Barta and Temple with polynomials for a linear-plus-quadratic potential in a ball

(a) A particle in the unit ball, with ψ = 0 on the boundary, has H = −∇² + V with V = 2r − 8r² (ħ²/2m = 1). E₀ is its lowest energy with angular momentum ℓ = 1. Enclose E₀.
(b) As in (a), with V = 4r − 8r².

Bounds are rounded outwards (lower ones down, upper ones up), the second level without V is rounded down, and energy variances are rounded up. Gaps and percentages come from the rounded numbers as printed.

(a) Writing ψ = rYf(r), with Y a spherical harmonic, makes f a radial function in 5 dimensions, with ∇²f = f″ + 4f′/r and weight r⁴.

If f > 0 inside, Barta's inequality gives E₀ ≥ inf U, where U = Hf/f.

For f = (1 − r)(1 − r/2) = 1 − 3r/2 + r²/2, Hf = 6/r − 5 + 2r − 11r² + 13r³ − 4r⁴, and
  r(2 − r)(1 − r)(U − 47/3) = 12 − 124r/3 + 51r² − 113r³/3 + 26r⁴ − 8r⁵ = (r − 2/3)²[(1 − r)[8(r − 11/24)² + 335/72] + 33/2] + (169/54)(r − 10/13)² ≥ 0
so E₀ ≥ 47/3 > 15.6666.

For f = (1 − r)(1 + r − 5r²/4) = 1 − 9r²/4 + 5r³/4, Hf = 45/2 − 41r/2 − 8r² − 9r³/2 + 41r⁴/2 − 10r⁵, and
  (4 + 4r − 5r²)(U − 107/6) = 56/3 − 190r/3 + 391r²/6 − 42r³ + 40r⁴ = 40r²(r − 21/40)² + (9025/168)(r − 56/95)² + 59r²/140 ≥ 0
so E₀ ≥ 107/6 > 17.8333.

Without V the second level of this sector is j² > 59, with j the second zero of the Bessel function of order 3/2. As
  V + 6 = 6 + 2r − 8r² = (1 − r)(6 + 8r) ≥ 0
H's second level is E₁ ≥ 59 − 6 = 53 = ρ. If E₁ ≥ ρ, then (H − E₀)(H − ρ) ≥ 0, so a state of mean energy η < ρ and variance σ² gives Temple's bounds η − σ²/(ρ − η) ≤ E₀ ≤ η.

For f = 1 − 9r²/4 + 5r³/4, (H − 18)f = 9/2 − 41r/2 + 65r²/2 − 27r³ + 41r⁴/2 − 10r⁵. Averaging over the normalized measure, ⟨rⁿ⟩ = 5/(n + 5). Then
  ‖f‖² = ⟨1 − 9r²/2 + 5r³/2 + 81r⁴/16 − 45r⁵/8 + 25r⁶/16⟩ = 1 − 45/14 + 25/16 + 45/16 − 45/16 + 125/176 = 9/154
  (f, (H − 18)f) = ⟨9/2 − 41r/2 + 179r²/8 + 99r³/4 − 313r⁴/4 + 731r⁵/8 − 639r⁶/8 + 385r⁷/8 − 25r⁸/2⟩ = 9/2 − 205/12 + 895/56 + 495/32 − 1565/36 + 731/16 − 3195/88 + 1925/96 − 125/26 = 1471/72072
  ‖(H − 18)f‖² = ⟨81/4 − 369r/2 + 2851r²/4 − 3151r³/2 + 9391r⁴/4 − 5371r⁵/2 + 4943r⁶/2 − 1757r⁷ + 3841r⁸/4 − 410r⁹ + 100r¹⁰⟩ = 81/4 − 615/4 + 14255/28 − 15755/16 + 46955/36 − 5371/4 + 24715/22 − 8785/12 + 19205/52 − 1025/7 + 100/3 = 4705/144144
so η = 18 + (1471/72072)/(9/154) = 77287/4212 and σ² = (4705/144144)/(9/154) − (1471/4212)² < 0.437. Thus E₀ ≥ 77287/4212 − 0.437/(53 − 77287/4212) > 18.3366.

So 18.3366 ≤ E₀ ≤ 18.3493, a gap of 0.063% of the kinetic energy (20.2). Numerically (uncertified) E₀ ≈ 18.34472. On the same scale the lower bounds 15.6666, 17.8333 and 18.3366 miss it by 13%, 2.5% and 0.040%, and the upper by 0.023%.

(b) For f = (1 − r)(1 − r/2) = 1 − 3r/2 + r²/2, Hf = 6/r − 5 + 4r − 14r² + 14r³ − 4r⁴, and
  r(2 − r)(1 − r)(U − 769/45) = 12 − 1988r/45 + 889r²/15 − 2029r³/45 + 28r⁴ − 8r⁵ = (r − 2/3)²[(1 − r)[8(r − 7/12)² + 191/30] + 806/45] + 4r/405 ≥ 0
so E₀ ≥ 769/45 > 17.0888.

For f = (1 − r)(1 + 2r/3 − r²) = 1 − r/3 − 5r²/3 + r³, Hf = 4/(3r) + 50/3 − 14r − 28r²/3 − 4r³ + 52r⁴/3 − 8r⁵, and
  r(3 + 2r − 3r²)(U − 227/12) = 4 − 11r/4 − 155r²/6 + 163r³/4 − 28r⁴ + 24r⁵ = 24r³(r − 7/12)² + (r − 3/5)²(1217/165 + 391r/12) + (324/55)(r − 43/90)² ≥ 0
so E₀ ≥ 227/12 > 18.9166.

As
  V + 4 = 4 + 4r − 8r² = (1 − r)(4 + 8r) ≥ 0
H's second level is E₁ ≥ 59 − 4 = 55 = ρ.

For f = 1 − r/3 − 5r²/3 + r³, (H − 20)f = 4/(3r) − 10/3 − 22r/3 + 24r² − 24r³ + 52r⁴/3 − 8r⁵. Averaging over the normalized measure, ⟨rⁿ⟩ = 5/(n + 5). Then
  ‖f‖² = ⟨1 − 2r/3 − 29r²/9 + 28r³/9 + 19r⁴/9 − 10r⁵/3 + r⁶⟩ = 1 − 5/9 − 145/63 + 35/18 + 95/81 − 5/3 + 5/11 = 599/12474
  (f, (H − 20)f) = ⟨4/(3r) − 34/9 − 76r/9 + 100r²/3 − 208r³/9 − 22r⁴ + 452r⁵/9 − 452r⁶/9 + 92r⁷/3 − 8r⁸⟩ = 5/3 − 34/9 − 190/27 + 500/21 − 130/9 − 110/9 + 226/9 − 2260/99 + 115/9 − 40/13 = −584/27027
  ‖(H − 20)f‖² = ⟨16/(9r²) − 80/(9r) − 76/9 + 1016r/9 − 1532r²/9 − 1312r³/9 + 7120r⁴/9 − 12176r⁵/9 + 4576r⁶/3 − 1216r⁷ + 6160r⁸/9 − 832r⁹/3 + 64r¹⁰⟩ = 80/27 − 100/9 − 76/9 + 2540/27 − 7660/63 − 820/9 + 35600/81 − 6088/9 + 2080/3 − 1520/3 + 30800/117 − 2080/21 + 64/3 = 332/7371
so η = 20 + (−584/27027)/(599/12474) = 152236/7787 and σ² = (332/7371)/(599/12474) − (3504/7787)² < 0.736. Thus E₀ ≥ 152236/7787 − 0.736/(55 − 152236/7787) > 19.5292.

So 19.5292 ≤ E₀ ≤ 19.5501, a gap of 0.10% of the kinetic energy (20.2). Numerically (uncertified) E₀ ≈ 19.54332. On the same scale the lower bounds 17.0888, 18.9166 and 19.5292 miss it by 12%, 3.1% and 0.070%, and the upper by 0.034%.